Cutting a 12-site piece of the triangular lattice into fragments: lower bounds in the Hubbard model

The sites, with one orbital each, lie on a triangular grid:

 1   2
   3   4   5   6   7
     8       9  10
      11      12

The 18 nearest-neighbour bonds are 1–2–…–7, 9–10, 1–3, 2–4, 3–8, 4–8, 5–9, 6–9, 6–10, 7–10, 8–11, 9–12 and 10–12. The Hamiltonian is H = −t Σ hᵢⱼ + U Σ nᵢ↑nᵢ↓, where hᵢⱼ = Σσ (c†ᵢσ cⱼσ + h.c.) hops along a bond. Here t = 1 and U = 4, so energies are in units of t.

We bound E₀, the lowest energy of this finite lattice model with 12 electrons, using interacting pieces of at most five sites.

Bounds are rounded outwards (lower ones down, upper ones up, after a tiny safety margin that can shift even round values), unless marked “about”. Gaps and percentages come from the printed numbers.

From above, the best determinant found, which breaks spin symmetry with |n↑ − n↓| up to 0.85, gives −6.433 and a Lanczos vector of spin 0 over 853,776 determinants gives E₀ ≤ −8.065, with a hopping energy of −13.7. For a lower bound, put xᵢ = nᵢ − 1 and qᵢ = xᵢ²/2. Since Σxᵢ = 0, the on-site terms equal 4Σqᵢ, and any multiple μΣxᵢ can be subtracted. If H is cut into pieces, E₀ is at least the sum of their lowest eigenvalues, each taken over all electron numbers N and spins S (Anderson's bound).

Start with the bonds. Each term is shared equally among those of the 18 pieces that contain it. Here μ = 0. Like pieces share a row.

piece | how many | N, S | energy ≥
−h₁₂ + 2q₁ + (4/3)q₂ | 1 | 2, 0 | −1.333334
−h₁₃ + 2q₁ + q₃ | 5 | 2, 0 | −1.386001
−h₂₃ + (4/3)q₂ + q₃ | 7 | 2, 0 | −1.500001
−h₃₄ + q₃ + q₄ | 4 | 2, 0 | −1.561553
−h₈,₁₁ + (4/3)q₈ + 4q₁₁ | 1 | 2, 0 | −1.070368

So E₀ ≥ −1.333334 − 5×1.386001 − 7×1.500001 − 4×1.561553 − 1.070368 = −26.079926. The pieces' ground states disagree: ⟨q₈⟩ is 0.111 in {8, 11} but 0.180 in {4, 8} (the symmetry-averaged trial state has 0.113). Moving a little of a term to the piece where it contributes the higher energy raises the sum.

The next table tunes the shares, then adds a free-electron piece that spans the whole graph (its minimum is −Σ|one-electron levels|), and then lets overlapping pieces trade terms Sᵢ·Sⱼ, xᵢxⱼ and longer hops that cancel in the sum. Each entry has its own tuned μ. A piece that lies inside a larger one is dropped. A linking piece is a bond that those rings miss, with its neighbours if that makes at most six.

pieces | how many | sites in each | equal | tuned | free piece | trades | gap/hopping energy | seconds
bonds | 18 | 2 | −26.08 | −25.95 | −14.92 | −14.92 | 50% | 1.6
stars (a site and its neighbours) | 7 | 4–5 | −10.47 | −9.07 | −9.07 | −8.93 | 6.3% | 4.0
connected triples | 28 | 3 | −15.44 | −11.40 | −11.08 | −10.99 | 21% | 5.3
connected sets of four | 38 | 4 | −14.40 | −9.61 | −9.61 | −9.41 | 9.8% | 24
fused triangles (joined in pairs where they share a bond) with linking pieces | 7 | 2–4 | −11.76 | −10.48 | −10.16 | −9.98 | 14% | 1.3

For the stars, the three steps remove 58%, 0% and 6% of the equal shares' gap. Without the free piece, the tuned bonds do worse than simply dropping U, which gives about −17.44.

Here is a whole certificate on the stars, with the shares from the column “tuned” rounded. Here μ = 0.25. Copies are images under the symmetry (6↔9, 7↔12). A piece's slack is its mean in the symmetry-averaged trial state less its bound.

piece | copies | N, S | energy ≥ | slack
−(h₁₂ + h₁₃) − 0.95h₂₃ − 0.8h₂₄ − 0.7h₃₄ − 0.35h₃₈ − 0.2h₄₈ + 4q₁ + 3.85q₂ + 3.75q₃ + 1.6q₄ + 0.4q₈ − 0.25(x₁ + x₂) − 0.1x₃ − 0.05x₄ + 0.05x₈ | 1 | 5, 1/2 | −2.102 | 0.185
−0.05(h₂₃ + h₃₈) − 0.2(h₂₄ + h₃₄ + h₄₅ + h₄₈) + 0.15(q₂ + q₅) + 0.2(q₃ + q₈) + 1.5q₄ − 0.05(x₃ + x₄ + x₈) + 0.05x₅ | 1 | 5, 3/2 | −0.456 | 0.147
−0.1h₃₄ − 0.6(h₃₈ + h₄₈) − h₈,₁₁ + 0.05(q₃ + q₄) + 3.4q₈ + 4q₁₁ − 0.1(x₃ + x₄) − 0.25(x₈ + x₁₁) | 1 | 4, 1 | −1.450 | 0.154
−0.8(h₄₅ + h₅₆ + h₅₉) − 0.25h₆₉ + 0.85q₄ + 3.55q₅ + 0.65(q₆ + q₉) − 0.05x₄ − 0.4x₅ − 0.25(x₆ + x₉) | 1 | 5, 1/2 | −1.797 | 0.387
−0.15(h₅₆ + h₆₉) − 0.05h₅₉ − 0.35h₆₇ − 0.2(h₆,₁₀ + h₇,₁₀) − 0.1h₉,₁₀ + 0.15q₅ + 1.4q₆ + 1.1q₇ + 0.2q₉ + 0.3q₁₀ + 0.05(x₅ + x₉) − 0.1x₇ − 0.05x₁₀ | 2 | 4, 0 | −0.578 | 0.051
−0.65(h₆₇ + h₉,₁₂) − 0.45h₆₉ − 0.7(h₆,₁₀ + h₉,₁₀) − 0.8(h₇,₁₀ + h₁₀,₁₂) + 1.75(q₆ + q₉) + 2.9(q₇ + q₁₂) + 3.4q₁₀ − 0.05(x₆ + x₉) − 0.15(x₇ + x₁₀ + x₁₂) | 1 | 4, 0 | −2.176 | 0.097

So E₀ ≥ −2.102 − 0.456 − 1.450 − 1.797 − 2×0.578 − 2.176 = −9.137. The slacks of all copies add up to 1.072, which is this certificate's gap, and 36% of that lies in the piece on {4, 5, 6, 9}. The best entry in the table of all the cuts gives −8.93 ≤ E₀ ≤ −8.065.